Is there a gap in a qubit chain with the moves 000 ↔ 110 and 011 ↔ 101?

Each site of an infinite chain has the states |0⟩, |1⟩, and H = Σhᵢ, where hᵢ acts on 3 consecutive sites as P₁ + P₂, with orthogonal projectors on
P₁: |000⟩ − |110⟩
P₂: |011⟩ − 2|101⟩
Bound Δ, the infimum of the positive spectrum over all finite defects and domain walls between zero-energy states.

All bounds are rounded outwards (lower ones down, upper ones up). The percentage width comes from the printed bounds, as does the percentage after “at least”, which is rounded down.

Up to period 3, the repeating patterns on which no term acts are 1 and 001.

Upper bounds. H maps a finite defect in such patterns only to other shapes and positions of it, and any positive level among these is at least Δ (z is the Bloch phase per step, tried at ±1). A search of hundreds of defects for low levels gave this example:
- …001001 111… reaches more than 1000 shapes. Keeping 3, 10, 40, 200, 1000 of them, always adding the narrowest neighbour (widths up to 3, 4, 6, 9, 11), and minimizing ⟨H²⟩/⟨H⟩, which ignores zero modes, gives Δ ≤ 0.195, 0.121, 0.0991, 0.0914, 0.0893, the last at z = 1.

On 4 sites, h₁+h₂ splits the strings on which it acts into connected classes:
0000 0110 1010 1100: [[10,−5,0,−5], [−5,7,−4,0], [0,−4,8,0], [−5,0,0,5]]/10, characteristic polynomial x(x − 1)(20x² − 40x + 13), eigenvalues 0, (10 − √35)/10, 1, (10 + √35)/10
0001 0111 1011 1101: [[5,0,0,−5], [0,2,−4,0], [0,−4,10,−4], [−5,0,−4,13]]/10, characteristic polynomial x(x − 1)(25x² − 50x + 11), eigenvalues 0, (5 − √14)/5, 1, (5 + √14)/5
0011 0101 (and 1 more with this spectrum): [[1,−2], [−2,4]]/5, eigenvalues 0, 1

On 5 sites, h₁+h₂+h₃ has these lowest classes:
00001 00111 01011 01101 10011 10101 11001: [[10,0,0,−5,0,0,−5], [0,2,−4,0,0,0,0], [0,−4,10,−4,0,0,0], [−5,0,−4,15,0,−4,0], [0,0,0,0,2,−4,0], [0,0,0,−4,−4,16,0], [−5,0,0,0,0,0,5]]/10, characteristic polynomial x(2500x⁶ − 15000x⁵ + 33225x⁴ − 33300x³ + 14586x² − 2172x + 97), eigenvalues 0, 0.0822, 0.142, 0.789, 1.23, …
00010 01000 01110 10000 10110 11010 11100: [[5,0,0,0,0,−5,0], [0,5,−5,0,0,0,0], [0,−5,7,0,−4,0,0], [0,0,0,10,−5,0,−5], [0,0,−4,−5,15,−4,0], [−5,0,0,0,−4,13,0], [0,0,0,−5,0,0,5]]/10, characteristic polynomial x(200x⁶ − 1200x⁵ + 2718x⁴ − 2904x³ + 1479x² − 318x + 23), eigenvalues 0, 0.152, 0.248, 0.834, 1.18, …
00011 00101 01111 10001 10111 11011 11101: [[7,−4,0,0,0,−5,0], [−4,8,0,0,0,0,0], [0,0,2,0,−4,0,0], [0,0,0,5,0,0,−5], [0,0,−4,0,10,−4,0], [−5,0,0,0,−4,15,−4], [0,0,0,−5,0,−4,13]]/10, characteristic polynomial x(625x⁶ − 3750x⁵ + 8550x⁴ − 9300x³ + 4920x² − 1140x + 91), eigenvalues 0, 0.173, 0.283, 0.856, 1.16, …

Lower bounds. Let εₘ be the least nonzero level of m consecutive terms with open ends. Terms more than 2 apart commute, so their products are ≥ 0, and ‖h‖ ≤ 1. Squaring the block and adding its translates, as Knabe did, then gives Δ ≥ (mεₘ − 2²)/(m − 2), which no length below makes positive. More flexibly, a semidefinite program makes Σᵢⱼhᵢhⱼ/(m − |i − j|) − γΣhᵢ/m + Y⊗1 − 1⊗Y ≥ 0 on the block, where Y acts on the excited states of m − 1 terms, within each class of strings that they connect. Over all translates Y cancels and only distant products are missing, so H² ≥ γH and Δ ≥ γ.
m | largest matrix | εₘ ≥ | in the class of | unknowns in Y | γ | seconds
3 | 7 | 0.0821 | 00001 | 14 | fails (≈ −0.94) | 0.02
4 | 16 | 0.00175 | 000011 | 84 | fails (≈ −0.45) | 0.03
5 | 32 | 0.000179 | 0000011 | 450 | fails (≈ −0.047) | 0.1
6 | 63 | 0.000249 | 00000001 | 1986 | 0.0825 | 3
7 | 128 | 0.000282 | 000000011 | 8064 | 0.0876 | 101
8 | 256 | 0.000293 | 0000000001 | – | not run | 0.2

What mattered at m = 6. Each version of that inequality is limited by a worst block state (uncertified), whose products at distance 0, 1, … add up to about the best γ, in units of its energy. With Y = 0 it has 18, 18, 17, 27, 4, 16% of its energy on successive terms, whereas Y forces equal shares.
version | % of its energy in the leading parts of h | products by distance | γ
Y = 0 | P₂: 90, P₁: 10 | 1.000, −0.250, −1.131, 0.038, 0.014, 0.0001 | none
no products beyond distance 2 | P₂: 51, P₁: 49 | 1.000, −0.531, −0.690 | none
full | P₂: 91, P₁: 9 | 1.0000, −0.2043, −0.8121, 0.0693, 0.0271, 0.0026 | 0.0825

So 0.0876 ≤ Δ ≤ 0.0893, a width of 1.9% of the upper bound. The level ε₈ ≤ 0.000294, with 6, 13, 36, 17, 20, 6, 2, <1% of its energy on successive terms, lies at least 99% below Δ: the ends put it inside the bulk gap.